The vertical singlet–triplet gap of HSiCl, by partitioning

HSiCl lies in the yz plane, with z pointing from Si to Cl and H on the +y side. It has Si–H = 1.54 Å, Si–Cl = 2.11 Å and ∠HSiCl = 96°. Ĥ is the Coulomb Hamiltonian of 12 electrons (20 more are frozen) in 9 orbitals: 9a′² 10a′² 11a′² 3a″² 12a′² 13a′² of Hartree–Fock (RHF) in cc-pVDZ, and the 3 virtual combinations closest to the STO-3G space. Its rounded integrals define a finite-basis problem, not the continuum one. Energies are in mEh, with totals counted from E(RHF) = −749.011 Eh. The Fock levels are 9a′ −1091 (91% on Cl), 10a′ −673 (53% on Si), 11a′ −516 (57% on Cl), 3a″ −473 (95% on Cl), 12a′ −469 (82% on Cl), 13a′ −350 (67% on Si), 4a″ 107 (95% on Si), 14a′ 282 (76% on Si) and 15a′ 423 (59% on Si). Percentages are uncertified weights of orbitals on atoms and, below, of vectors in excitations i → a of the RHF determinant (only the largest are listed). The active orbitals are then relaxed to minimize the mean energy of the two states below (CASSCF), and keep their names.

Bound G = E(triplet) − E(singlet) between the lowest states of each spin in these orbitals (labels in Cs), from growing sets of perturbatively selected configurations. Bounds are rounded outwards. Widths are taken from the printed bounds; other table entries, intermediate steps and diagnostics use unrounded values.

As an exception, the bounds on G come from the printed bounds on the two energies. The Ritz bound U is rounded up.

Each set starts from the heaviest configuration in its spin's lowest state, as found by an untimed diagonalization. The kept configurations give a Ritz bound U, with residual r. Replacing Ĥ's block among the others by anything smaller gives a lower bound, as a small Schur complement. Two choices are a flat floor q, and a scaled diagonal U + κ(D − U), with D each configuration's mean energy. The best q and κ are found from that whole block, and proved by Cholesky factorizations. For small r, the scaled bound is usually about U − e₂/κ, where e₂ = Σr²/(D − U) is the second-order correction.

The singlet (1316 ¹A′ states) starts from RHF's occupations. Its largest second-order terms are 6.63 (13a′² → 4a″²), 3.23 (10a′ 13a′ → 4a″²) and 2.62 (11a′ 3a″ → 4a″ 14a′). With a residual norm of 222.22 and q = 199, the flat bound is 100.41 − √(98.59² + 222.22²) ≈ −142.7.
kept | ms | U | ‖r‖ | q | flat bound | e₂ | κ | scaled bound | state that limits κ
1 | 1100 | 1.9 | 222 | 199 | −142.7 | 45.8 | 0.45 | −81.4 | 63% 3a″ → 4a″
6 | 1100 | −12.1 | 203 | 216 | −132.9 | 30.1 | 0.47 | −71.6 | 59% 3a″ → 4a″
25 | 1000 | −34.6 | 117 | 241 | −79.9 | 9.38 | 0.52 | −52.7 | 47% 3a″ → 4a″
87 | 1000 | −43.2 | 58.1 | 381 | −53.2 | 1.70 | 0.57 | −46.5 | 31% 11a′ 13a′ → 4a″²
242 | 1700 | −44.63 | 29.1 | 479 | −46.49 | 0.353 | 0.59 | −45.27 | 9.8% 10a′ 3a″² 12a′ → 4a″² 15a′²
593 | 3300 | −44.987 | 9.95 | 951 | −45.095 | 0.0319 | 0.64 | −45.041 | 9.4% 10a′ 3a″² 12a′ → 4a″² 15a′²
With 242 kept, the scaled bound is 0.25 under the uncertified −45.022, and the flat one 1.5. Plain U − e₂ is no bound: with 1 kept it gives −43.9, above that −45.022.

The triplet (1722 ³A″ states) starts from 13a′ → 4a″. Its largest second-order terms are 5.39 (12a′ → 4a″), 4.56 (10a′ → 4a″) and 2.49 (11a′² 13a′ → 4a″ 14a′²). With a residual norm of 221.20 and q = 170, the flat bound is 112.52 − √(57.48² + 221.20²) ≈ −116.1.
kept | ms | U | ‖r‖ | q | flat bound | e₂ | κ | scaled bound | state that limits κ
1 | 3300 | 55.1 | 221 | 170 | −116.1 | 50.8 | 0.38 | −43.0 | 67% 12a′ → 4a″
7 | 3100 | 42.9 | 202 | 311 | −66.9 | 31.7 | 0.48 | −17.9 | 56% 3a″ 13a′ → 4a″²
28 | 3000 | 29.2 | 159 | 407 | −32.1 | 18.9 | 0.52 | −6.6 | 19% 3a″ 12a′ → 4a″²
105 | 2800 | 13.2 | 84.1 | 415 | −7.1 | 4.23 | 0.55 | 5.0 | 18% 3a″ 12a′ → 4a″²
305 | 2700 | 9.5 | 37.9 | 425 | 4.9 | 0.638 | 0.59 | 8.2 | 14% 10a′ 3a″ 12a′ → 4a″² 15a′
775 | 4800 | 8.812 | 11.8 | 994 | 8.654 | 0.0462 | 0.64 | 8.734 | 11% 9a′ 10a′ 3a″ 12a′ → 4a″² 15a′²
With 305 kept, the scaled bound is 0.56 under the uncertified 8.764, and the flat one 3.9. Plain U − e₂ is no bound: with 7 kept it gives 11.2, above that 8.764. Ignoring the signs outside the kept 305, as Gershgorin's discs do, would cut κ from 0.59 to −0.53.

Factorizations show that no other symmetry of either spin in this space falls below its bound. Row by row, with the better lower bound, G lies in [−44.9, 136.5], [−5.8, 114.5], [28.0, 81.9], [48.2, 59.7], [52.83, 54.77] and [53.721, 53.853]. The last is [1.4618, 1.4655] eV, with a width of 0.25% of the uncertified |G| = 53.79 mEh. In this space the singlet is lower, as row 3 is the first to show.

Varying ∠HSiCl, with new orbitals and about 45% kept:
∠HSiCl | singlet | energy | triplet | energy | G
90° | ¹A′, 94% RHF's occupations | [−43.648, −43.582] | ³A″, 93% 13a′ → 4a″ | [14.519, 14.604] | [58.101, 58.252]
96° | ¹A′, 94% RHF's occupations | [−45.041, −44.987] | ³A″, 94% 13a′ → 4a″ | [8.734, 8.812] | [53.721, 53.853]
110° | ¹A′, 93% RHF's occupations | [−39.792, −39.742] | ³A″, 95% 13a′ → 4a″ | [1.747, 1.806] | [41.489, 41.598]
130° | ¹A′, 92% RHF's occupations | [−15.568, −15.504] | ³A″, 95% 13a′ → 4a″ | [4.934, 4.997] | [20.438, 20.565]
150° | ¹A′, 88% RHF's occupations | [23.670, 23.746] | ³A″, 95% 13a′ → 4a″ | [20.700, 20.764] | [−3.046, −2.906]
170° | ¹A′, 76% RHF's occupations | [71.21, 71.34] | ³A″, 94% 13a′ → 4a″ | [47.055, 47.150] | [−24.285, −24.060]

So G falls at each step from 90° to 170°, and it has opposite signs at 130° and 150°.